Two-sided bounds on the ionization energies of HSLi

HSLi lies in the yz plane, with z pointing from S to Li and H on the +y side. It has S–H = 1.36 Å, S–Li = 2.14 Å and ∠HSLi = 94°. Ĥ is the Coulomb Hamiltonian of 8 electrons (12 more are frozen) in 7 orbitals: 6a′² 7a′² 8a′² 2a″² of Hartree–Fock (RHF) in cc-pVDZ, and the span of their 3 most occupied MP2 natural virtuals. Its rounded integrals define a finite-basis problem, not the continuum one. Energies are in eV, with totals counted from E(RHF) = −405.603 Eh. The Fock levels are 6a′ −23.31 (74% on S), 7a′ −12.44 (66% on S), 8a′ −8.96 (94% on S), 2a″ −8.20 (92% on S), 9a′ 11.51 (50% on H), 3a″ 15.00 and 10a′ 16.26. Percentages are uncertified weights of orbitals on atoms and, below, of vectors in excitations i → a of the RHF determinant (only the largest are listed).

ψ is the lowest of 260 ¹A′ states (in Cs). Bound the vertical ionization energies I₁ ≤ I₂ ≤ …, counted within each symmetry, to ²A″ and ²A′ states of HSLi⁺ in the same orbitals, with trial spaces of up to n + 1 holes and n particles (1h, 2h1p, …) and sharp floors under higher levels. Bounds are rounded outwards. Widths are taken from the printed bounds; other table entries, intermediate steps and diagnostics use unrounded values.

As exceptions, the intervals for I + ε and comparisons between bounds come from the printed numbers. In the tables, the Ritz value θ₁ is an upper bound, and so is rounded up.

A converged Temple bound fixes ψ's energy at −1.2479. Counted from there, Ritz values θ_j are upper bounds on I_j. Let W be the Gram matrix of their residuals, with W₁₁ = σ₁². Let β_m be level m + 1, rounded down after an untimed diagonalization and proved by a Cholesky factorization, so that I_(m+1) ≥ β_m. If θ_m < β_m, the eigenvalues of the m×m matrix θ_j δ_jk − W_jk/√((β_m − θ_j)(β_m − θ_k)) are lower bounds on I₁ to I_m (Lehmann; Temple for m = 1).

²A″ has 380 states, beginning with 95% 2a″ hole, 89% 8a′ 2a″ → 9a′, 92% 8a′ 2a″ → 9a′ and 90% 7a′ 2a″ → 9a′, and β₁ = 18.90, β₂ = 19.42 and β₃ = 20.61. The bare 2a″ hole has θ = 8.198 + 1.248, and 29% of its variance is from 2h1p terms; its largest part is 18% 7a′² 2a″ → 9a′². At 4h3p, θ₁ = 7.907, θ₂ = 18.912, W₁₁ = 0.7383, W₂₂ = 0.6225 and |W₁₂| = 0.08557. Temple gives I₁ ≥ 7.907 − 0.7383/(18.90 − 7.907) ≈ 7.83. For m = 2 the diagonal is 7.907 − 0.7383/11.513 = 7.84 and 18.912 − 0.6225/0.508 = 17.69, and the coupling 0.08557/√(11.513×0.508) = 0.0354, so I₁ ≥ 7.84 and I₂ ≥ 17.68.
space | size | ms | θ₁ | σ₁ | I₁ ≥ (m = 1) | I₁ ≥ (m = 2) | I₁ ≥ (m = 3) | I₂ without β₁
1h | 1 | 0.8 | 9.45 | 7.41 | 3.63 | – | – | –
2h1p | 23 | 1 | 8.82 | 6.00 | 5.24 | – | −1836 | [−87.47, 20.29]
3h2p | 117 | 2 | 7.95 | 1.72 | 7.67 | −6.91 | 7.70 | [10.89, 19.10]
4h3p | 263 | 6 | 7.907 | 0.859 | 7.839 | 7.842 | 7.848 | [18.52, 18.92]
5h4p | 357 | 10 | 7.8972 | 0.151 | 7.8950 | 7.8951 | 7.8953 | [18.8922, 18.9021]
6h5p | 379 | 12 | 7.8970 | 0.0262 | 7.8968 | 7.8968 | 7.8968 | [18.9018, 18.9019]
At 2h1p, m = 3 is 520 times looser than Temple.

²A′ has 404 states, beginning with 94% 8a′ hole, 94% 7a′ hole, 81% 2a″² → 9a′ and 55% 8a′² → 9a′, and β₁ = 12.10, β₂ = 18.54 and β₃ = 19.45. The bare 8a′ hole has θ = 8.961 + 1.248, and 38% of its variance is from 2h1p terms; its largest part is 18% 7a′² 8a′ → 9a′². At 3h2p, Temple gives I₁ ≥ 8.635 − 1.706²/(12.10 − 8.635) ≈ 7.79.
space | size | ms | θ₁ | σ₁ | I₁ ≥ (m = 1) | I₁ ≥ (m = 2) | I₁ ≥ (m = 3) | I₂ without β₁
1h | 3 | 1 | 10.21 | 7.41 | −18.84 | 2.36 | – | [3.83, 13.69]
2h1p | 29 | 1 | 9.35 | 5.40 | −1.25 | 5.79 | – | [7.75, 12.88]
3h2p | 127 | 3 | 8.64 | 1.71 | 7.79 | 8.33 | −2.88 | [11.70, 12.16]
4h3p | 277 | 7 | 8.596 | 0.749 | 8.435 | 8.538 | 8.543 | [12.029, 12.114]
5h4p | 375 | 11 | 8.5880 | 0.161 | 8.5805 | 8.5853 | 8.5855 | [12.1023, 12.1058]
6h5p | 401 | 13 | 8.5878 | 0.0319 | 8.5874 | 8.5875 | 8.5876 | [12.1053, 12.1056]
At 1h, m = 2 is 3.7 times as tight as Temple. At 3h2p, m = 3 is 14 times looser than Temple.

The best bounds, including those from β, compare with Koopmans' theorem (ε is the Fock level, as rounded) as follows, for the distinct tabulated levels enclosed to within 2 eV:
state | largest part | I | width/I | Koopmans' −ε | I + ε
1 ²A″ | 95% 2a″ hole | [7.8968, 7.8970] | 0.0025% | 8.20 | [−0.3032, −0.3030]
1 ²A′ | 94% 8a′ hole | [8.5876, 8.5878] | 0.0023% | 8.96 | [−0.3724, −0.3722]
2 ²A′ | 94% 7a′ hole | [12.1053, 12.1056] | 0.0025% | 12.44 | [−0.3347, −0.3344]
2 ²A″ | 89% 8a′ 2a″ → 9a′ | [18.9018, 18.9019] | 0.00053% | – | –